Exactly solvable pieces for the SU(4) Heisenberg model on a planar tiling (3³; 3⁹), J = (1, 1)

SU(4) spins, each with four colours, sit on an infinite planar tiling with the polygons (3³; 3⁹) around its vertices. Its 2D cell has two sites (A, B), and A(1,0) is A shifted by (1,0) cells. Each cell's six bonds form two symmetry classes:
class 1, J₁ = 1: A–A(1,0), A–A(0,1), A–A(1,−1) (making a connected net)
class 2, J₂ = 1: A–B, A–B(−1,0), A–B(0,−1) (making a connected net)
H = Σ J Pᵢⱼ counts each bond once, and Pᵢⱼ swaps two sites' colours. Bound the ground-state energy per site, e.

Decimal bounds are rounded outwards (lower ones down, upper ones up). Gaps and percentages come from the printed numbers.

Let pₖ be the mean of ⟨P⟩ over class k. The classes have 3/2 and 3/2 bonds per site, so e = (3/2)p₁ + (3/2)p₂. An operator inequality on a small piece, averaged over its symmetry copies, constrains p₁ and p₂ in any state. Minimizing e under such constraints gives a lower bound. A piece's sites are numbered as listed. The sum C of all swaps within a set equals Σ (column − row) over the boxes of its Young diagram, which has at most four rows, and subsets' diagrams combine by the Littlewood–Richardson rule. Diagrams are given by row lengths, in the order of the C terms.

Single bonds allow −1 ≤ p₁, p₂ ≤ 1, so e ≥ −3, with the optimum p = (−1, −1).

Stars.
(a) On the four-arm star {A, B, A(1,0), B(−1,0), B(0,−1)}, P₁₂+P₁₃+P₁₄+P₁₅ = C(1…5) − C(2…5) has minimum −3, at [2,1³] [2,1,1] (C = −5, −2), and next −2, for example at [2,2,1] [2,2] (C = −2, 0). Its bonds 1–3 (class 1) and 1–2, 1–4, 1–5 (class 2) give p₁ + 3p₂ ≥ −3, which the last optimum's −4 violates.
(b) On the nine-arm star {A, B, A(1,0), A(−1,0), A(0,1), A(0,−1), B(−1,0), B(0,−1), A(1,−1), A(−1,1)}, P₁₂+P₁₃+P₁₄+P₁₅+P₁₆+P₁₇+P₁₈+P₁₉+P₁,₁₀ = C(1…10) − C(2…10) has minimum −3, at [3³,1] [3³] (C = −3, 0), [4,3,2,1] [4,3,2] (C = 0, 3), [4,4,1,1] [4,4,1] (C = 3, 6) and others, and next −2. Its bonds 1–3, 1–4, 1–5, 1–6, 1–9, 1–10 (class 1) and 1–2, 1–7, 1–8 (class 2) give 6p₁ + 3p₂ ≥ −3, which the last optimum's −9 violates.
By (a) and (b), e = (3/10)(p₁ + 3p₂) + (1/5)(6p₁ + 3p₂) ≥ −9/10 − 3/5 = −3/2, now at p = (0, −1).

Simplices gain nothing, as p = (0, −1) still satisfies all 3 inequalities kept for these pieces, which aren't listed here.

Complete multipartite pieces.
(c) On the complete bipartite graph of 2 + 3 sites {A, A(1,0), B, A(0,1), A(1,−1)}, P₁₃+P₁₄+P₁₅+P₂₃+P₂₄+P₂₅ = C(1…5) − C(3…5) − C(1,2) has minimum −4, at [2,1³] [2,1] [1,1] (C = −5, 0, −1), and next −3, for example at [2,1³] [1³] [2] (C = −5, −3, 1). Its bonds 1–4, 1–5, 2–4, 2–5 (class 1) and 1–3, 2–3 (class 2) give 4p₁ + 2p₂ ≥ −4, which the last optimum's −2 satisfies.
They gain nothing, as p = (0, −1) still satisfies all 3 inequalities kept for these pieces. The others are 2p₁ + 2p₂ ≥ −4, from equal weights on the square {A, B, A(1,0), A(0,1)} (opposite corners first); and 4p₁ ≥ −4, from equal weights on the square {A, A(1,0), A(0,1), A(1,−1)} (opposite corners first).

Pieces with weighted inner bonds.
(d) On the tetrahedron {B, A, A(1,0), A(0,1)}, 3(P₁₂+P₁₃+P₁₄) − (P₂₃+P₂₄+P₃₄) = 3C(1…4) − 4C(2…4) has minimum −6, at [1⁴] [1³] (C = −6, −3), [2,1,1] [2,1] (C = −2, 0) and [3,1] [3] (C = 2, 3), and next 0. Its bonds 2–3, 2–4, 3–4 (class 1) and 1–2, 1–3, 1–4 (class 2), counted with their weights, give −3p₁ + 9p₂ ≥ −6, which the last optimum's −9 violates.
By (b) and (d), e = (2/7)(6p₁ + 3p₂) + (1/14)(−3p₁ + 9p₂) ≥ −6/7 − 3/7 = −9/7, now at p = (−1/7, −5/7).

Trial states give upper bounds.
A group of n sites, antisymmetrized in n colours, has P = −1 inside. Between groups of n and m sites with s colours in common, ⟨P⟩ = s/(nm).
Colour {A, B(−1,0), B(0,−1)} with 1,2,3, {B, A(1,0), B(1,−1)} with 2,3,4, {A(0,1), B(−1,1), A(−1,2)} with 1,2,4 and {A(0,2), B(−1,2), A(−1,3)} with 1,3,4, and repeat by (3,−3) and (1,1). Then p₁ = (2 × (−1) + 16 × 2/9)/18 = 7/81 and p₂ = (8 × (−1) + 10 × 2/9)/18 = −26/81, so e ≤ −19/54 < −0.3518.
Colour {A, A(0,−1), B(0,−1), A(1,−1)} with 1,2,3,4 and {B, A(0,1), B(0,1), B(−1,1)} with 1,2,3,4, and repeat by (2,−2) and (1,1). Then p₁ = (3 × (−1) + 9 × 1/4)/12 = −1/16 and p₂ = (6 × (−1) + 6 × 1/4)/12 = −3/8, so e ≤ −21/32 = −0.65625.
Random colours have e = 3/4, and the second state gains 45/32 on that.

Each row keeps the pieces above it, except in the last column. Gaps run from the exact fractions above to the −21/32 of the second state, relative to that gain.
pieces added | inequalities kept for these pieces (the strongest for each left side) | e ≥ | gap | e ≥ from these and single bonds
single bonds | 4 | −3.0000 | 167% | −3.0000
stars | 7 | −1.5000 | 60% | −1.5000
simplices | 3 | −1.5000 | 60% | −3.0000
complete multipartite pieces | 3 | −1.5000 | 60% | −2.2500
pieces with weighted inner bonds | 46 | −1.2858 | 45% | −2.0400
The last column also rests on:
  7p₁ + 4p₂ ≥ −7, from weights 2 (1–3, 1–4, 1–5, 2–3, 2–4, 2–5) and −1 (1–2) on the 5-site piece {A, A(1,0), B, A(0,1), A(1,−1)}
  for complete multipartite pieces, e = (3/4)p₂ + (3/8)(4p₁ + 2p₂) ≥ −3/4 − 3/2 = −9/4
  for pieces with weighted inner bonds, e = (3/50)(−3p₁ + 9p₂) + (6/25)(7p₁ + 4p₂) ≥ −9/25 − 42/25 = −51/25
Of the inequalities kept in all rows together, 52 aren't printed above, as no bound in the table needs them.

So −1.2858 ≤ e ≤ −0.6562. The second state leaves slack 3/2 in (b) and 45/16 in (d). Multiplied by 2/7 and 1/14, that is 68% and 32% of the gap of 141/224. With e ≤ −21/32, single bonds and the lettered inequalities force −0.563 ≤ p₁ ≤ 0.172; −0.715 ≤ p₂ ≤ 0.125.

Varying J₂ alone also uses:
  6p₁ ≥ −3, from equal weights on the six-arm star {A, A(1,0), A(−1,0), A(0,1), A(0,−1), A(1,−1), A(−1,1)}
The bound is then a broken line:
J₂ | optimal p | e ≥
0 to 1/2 | (−1/2, 0) | −3/4
1/2 to 2 | (−1/7, −5/7) | −3/14 − (15/14)J₂